Weighted clusters for the spin-1/2 XXZ model on the breathing pyrochlore lattice, J = (−1, −0.8), Δ = −2

Spins 1/2 sit on the infinite breathing pyrochlore lattice. Its 3D cell has four sites (A1 to A4), and A2(0,0,1) is A2 shifted by (0,0,1) cells. Each cell's twelve bonds form two symmetry classes:
class 1, J₁ = −1: A1–A2, A1–A3, A1–A4, A2–A3, A2–A4, A3–A4 (making tetrahedra)
class 2, J₂ = −0.8: A1–A2(0,0,1), A1–A3(0,−1,0), A1–A4(−1,0,0), A2–A3(0,−1,−1), A2–A4(−1,0,−1), A3–A4(−1,1,0) (making tetrahedra)
H = Σ J (SˣᵢSˣⱼ + SʸᵢSʸⱼ + Δ SᶻᵢSᶻⱼ) counts each bond once, with Δ = −2 and ħ = 1. Bound the ground-state energy per site, e.

Bounds are rounded outwards (lower ones down, upper ones up). Unless stated otherwise, gaps and percentages come from the printed numbers.

Let t₁, t₂ be the means of ⟨SˣSˣ + SʸSʸ⟩ over each class and z₁, z₂ those of ⟨SᶻSᶻ⟩ over each class. Then e = −1.5 t₁ − 1.2 t₂ + 3z₁ + 2.4 z₂. One bond splits by its total Sᶻ, with levels −1, 0, 0.5 in class 1; −0.8, 0, 0.4 in class 2. Term by term, e ≥ −(3/2) × 1 − (3/2) × 0.8 = −2.7000.

Any state bounds e from above. These repeat a unit along the given cell vectors, perhaps with commuting or disjoint gates on top, so that interval arithmetic can evaluate them on the infinite lattice.
optimized unit | repeated by | e ≤
four unentangled spins | (1,0,0) (0,1,0) (0,0,1) | −0.675 + 10⁻⁶
four spins with 12 commuting gates exp(−iθSᶻSᶻ), one a bond, in local axes | (1,0,0) (0,1,0) (0,0,1) | −0.9063
one 16-site cluster | (1,1,1) (1,−1,1) (1,−1,−1) | −0.8622
one 16-site cluster joined by four 4-site gates | (1,1,1) (1,−1,1) (1,−1,−1) | −0.9224

For Anderson's cluster bound, spread one cell's total couplings, −6 for t₁, −4.8 for t₂, 12 for z₁ and 9.6 for z₂, over the matching terms in a cluster, to make an operator W. Averaged over its symmetry copies, ⟨W⟩ = 4e in the ground state, so e ≥ λ/4 for its lowest eigenvalue λ. The weights can be tuned, and other terms added with weights that cancel over equivalent places, since neither changes that average. These are six of 46 clusters tried with tuned weights, each the best trade-off of bound and simplicity in its size range, except V, picked as a weaker contrast:
I, a class-1 triangle with two of its ten neighbours: A1, A2, A4, A1(0,0,−1), A4(−1,0,−1)
II, A1 with its six neighbours: A1, A2, A3, A4, A2(0,0,1), A3(0,−1,0), A4(−1,0,0)
III, A1 with its six neighbours and two further sites: A1, A2, A3, A4, A2(0,0,1), A3(0,−1,0), A4(−1,0,0), A3(0,−1,−1), A4(−1,0,−1)
IV, a class-1 bond with its eight neighbours and two further sites: A1, A2, A3, A4, A1(0,0,−1), A2(0,0,1), A1(0,0,1), A2(0,0,−1), A3(0,−1,0), A4(−1,0,0), A3(0,−1,−1), A4(−1,0,−1)
V, a hexagon with six of its twelve neighbours: A1, A2, A3(0,−1,−1), A1(0,−1,−1), A2(0,−1,0), A3(0,−1,0), A4(−1,0,0), A4(−1,0,−1), A4(−1,−1,−1), A1(0,0,−1), A2(0,0,1), A3(0,−2,−1)
VI, a class-2 bond with its eight neighbours and four further sites: A1, A2(0,0,1), A3(0,−1,0), A4(−1,0,0), A2, A1(0,0,1), A3, A4, A3(0,0,1), A4(0,0,1), A3(0,−1,1), A3(0,−1,−1), A4(−1,0,1), A4(−1,0,−1)

The table has certified lower bounds on e, with the number of free weights in brackets. The gap is from a row's best bound to the best trial state's energy, relative to that energy's magnitude, 0.9224.
cluster | sites | bonds by class | equal weights | tuned weights | added pair terms | added four-site terms | gap | seconds
I | 5 | 3+3 | −1.2755 | −1.1734 (4) | none free | none free | 27% | 0.1
II | 7 | 6+6 | −1.1433 | −1.0104 (4) | none free | −1.0098 (6) | 9.5% | 0.3
III | 9 | 6+9 | −1.1464 | −0.9992 (16) | −0.9943 (28) | not run | 7.8% | 1
IV | 12 | 8+12 | −1.2145 | −0.9845 (12) | −0.9741 (22) | not run | 5.6% | 10
V | 12 | 3+18 | −1.7232 | −1.5689 (6) | −1.5587 (12) | not run | 69% | 1
VI | 14 | 12+12 | −1.1359 | −0.9799 (14) | −0.9724 (28) | not run | 5.4% | 32
On VI, tuned weights close 73% of the gap from −1.1359 and added pair terms 3.5%. The 9 sites of III beat the 12 of V by 0.5644.

Number the sites of IV from 1 to 12. Each row's terms share its weight evenly.
for | terms | equal weight | mean in a ground state of that W | tuned weight
t₁ | 1–2 | −0.75 | 0.300 | −4.1
t₁ | 1–3, 1–4, 2–3, 2–4 | −3 | 0.314 | −2.09
t₁ | 3–4 | −0.75 | 0.335 | 0.48
t₁ | 5–8, 6–7 | −1.5 | 0.461 | −0.29
t₂ | 1–6, 2–5 | −0.8 | 0.092 | −2.44
t₂ | 1–9, 1–10, 2–11, 2–12 | −1.6 | 0.148 | −4.24
t₂ | 5–11, 5–12, 6–9, 6–10 | −1.6 | 0.154 | 1.31
t₂ | 9–10, 11–12 | −0.8 | 0.454 | 0.57
z₁ | 1–2 | 1.5 | −0.070 | 0.69
z₁ | 1–3, 1–4, 2–3, 2–4 | 6 | −0.074 | 9.81
z₁ | 3–4 | 1.5 | −0.085 | 1.69
z₁ | 5–8, 6–7 | 3 | −0.222 | −0.19
z₂ | 1–6, 2–5 | 1.6 | −0.041 | 1.98
z₂ | 1–9, 1–10, 2–11, 2–12 | 3.2 | −0.013 | 4.32
z₂ | 5–11, 5–12, 6–9, 6–10 | 3.2 | −0.015 | 2.3
z₂ | 9–10, 11–12 | 1.6 | −0.203 | 1
Equal weights let z₂ be −0.203 on 9–10 but −0.013 on the equivalent 1–9. Tuning gives these two terms the weights 0.50 and 1.1, and both means become −0.044 in a mixture of the tuned W's lowest states. For total Sᶻ = 0, 1, 2, 3, 4, W's lowest levels are −3.9379, −3.9313, −3.8905, −3.7615, −3.5573, and no other sector goes below the least of them. With these rounded weights, interval Cholesky factorization proves W ≥ −3.9379, so e ≥ −0.9845.

That optimum still tells apart operators that the lattice makes equivalent. Added terms equalize the sets (a), (b) and (c) in turn, each the best of up to four tried, using eight of the ten further free weights.
set | added terms | mean just before its turn | weight
(a) | SˣSˣ + SʸSʸ on 1–11, 1–12, 2–9, 2–10 | 0.200 | −1.838
(a) | SˣSˣ + SʸSʸ on 3–5, 3–6, 4–5, 4–6 | 0.217 | 0.778
(a) | SˣSˣ + SʸSʸ on 3–10, 3–12, 4–9, 4–11 | 0.214 | 1.056
(a) | SˣSˣ + SʸSʸ on 7–9, 7–10, 8–11, 8–12 | 0.213 | 0.004
(b) | SˣSˣ + SʸSʸ on 1–5, 2–6 | 0.197 | −0.955
(b) | SˣSˣ + SʸSʸ on 1–7, 2–8 | 0.178 | −0.185
(b) | SˣSˣ + SʸSʸ on 3–9, 3–11, 4–10, 4–12 | 0.228 | 1.14
(c) | Sᶻ₁Sᶻ₁₁, Sᶻ₁Sᶻ₁₂, Sᶻ₂Sᶻ₉, Sᶻ₂Sᶻ₁₀ | 0.007 | 1.433
(c) | Sᶻ₃Sᶻ₅, Sᶻ₄Sᶻ₅, Sᶻ₃Sᶻ₆, Sᶻ₄Sᶻ₆ | 0.001 | −0.994
(c) | Sᶻ₃Sᶻ₁₀, Sᶻ₃Sᶻ₁₂, Sᶻ₄Sᶻ₉, Sᶻ₄Sᶻ₁₁ | −0.004 | −0.095
(c) | Sᶻ₇Sᶻ₉, Sᶻ₇Sᶻ₁₀, Sᶻ₈Sᶻ₁₁, Sᶻ₈Sᶻ₁₂ | −0.0003 | −0.344
The 16 earlier weights are now −0.705, −5.572, 0.697, −0.42, −2.425, −4.104, 1.256, 0.473, 4.997, 6.583, 0.906, −0.486, 1.712, 4.741, 2.271, 0.876. With this rounding, W ≥ −3.9082, so e ≥ −0.9771, a gain of 0.0074. With unrounded weights, the three steps bring 26%, 57% and 17% of the gain. The table's −0.9741 comes from a separate certificate, with all 22 free weights tuned to seven decimals.

The best lower bound is the table's entry for VI with added pair terms, whose certificate isn't printed. So −0.9724 ≤ e ≤ −0.9224, which is 0.2474 to 0.2974 below the unentangled state's −0.675. Diagonalizing 16 sites with periods (1,1,1) (1,−1,1) (1,−1,−1) gives an uncertified −0.9673.
uncertified mean | optimum of cluster VI | best trial state | difference × coefficient in e
t₁ | 0.2753 | 0.2678 | 0.0113
t₂ | 0.2405 | 0.2308 | 0.0116
z₁ | −0.0548 | −0.0499 | 0.0147
z₂ | −0.0444 | −0.0392 | 0.0125
The last column adds up to 0.0501, which differs from cluster VI's gap of 0.0500 owing to rounding.

Retuning cluster IV, without added terms, at other values of Δ gives these bounds, beside its uncertified means:
Δ | e ≥ | t₁ | t₂ | z₁ | z₂
−3.5 | −1.2043 | 0.26 | 0.21 | −0.06 | −0.05
−3 | −1.1271 | 0.27 | 0.23 | −0.06 | −0.05
−2.5 | −1.0538 | 0.27 | 0.24 | −0.06 | −0.05
−1.5 | −0.9195 | 0.28 | 0.26 | −0.05 | −0.04
−1 | −0.8590 | 0.28 | 0.26 | −0.05 | −0.04
0 | −0.7538 | 0.28 | 0.27 | −0.04 | −0.03
Used as a trial state at another Δ, the original ground state has energy e + (−1.5 z₁ − 1.2 z₂)(Δ + 2), which can't be below that row's bound. Since e ≤ −0.9224, Δ = 0 gives 1.5 z₁ + 1.2 z₂ ≤ (−0.7538 + 0.9224)/(−2) ≤ −0.084 and Δ = −3.5 gives 1.5 z₁ + 1.2 z₂ ≥ (−1.2043 + 0.9224)/1.5 ≥ −0.188.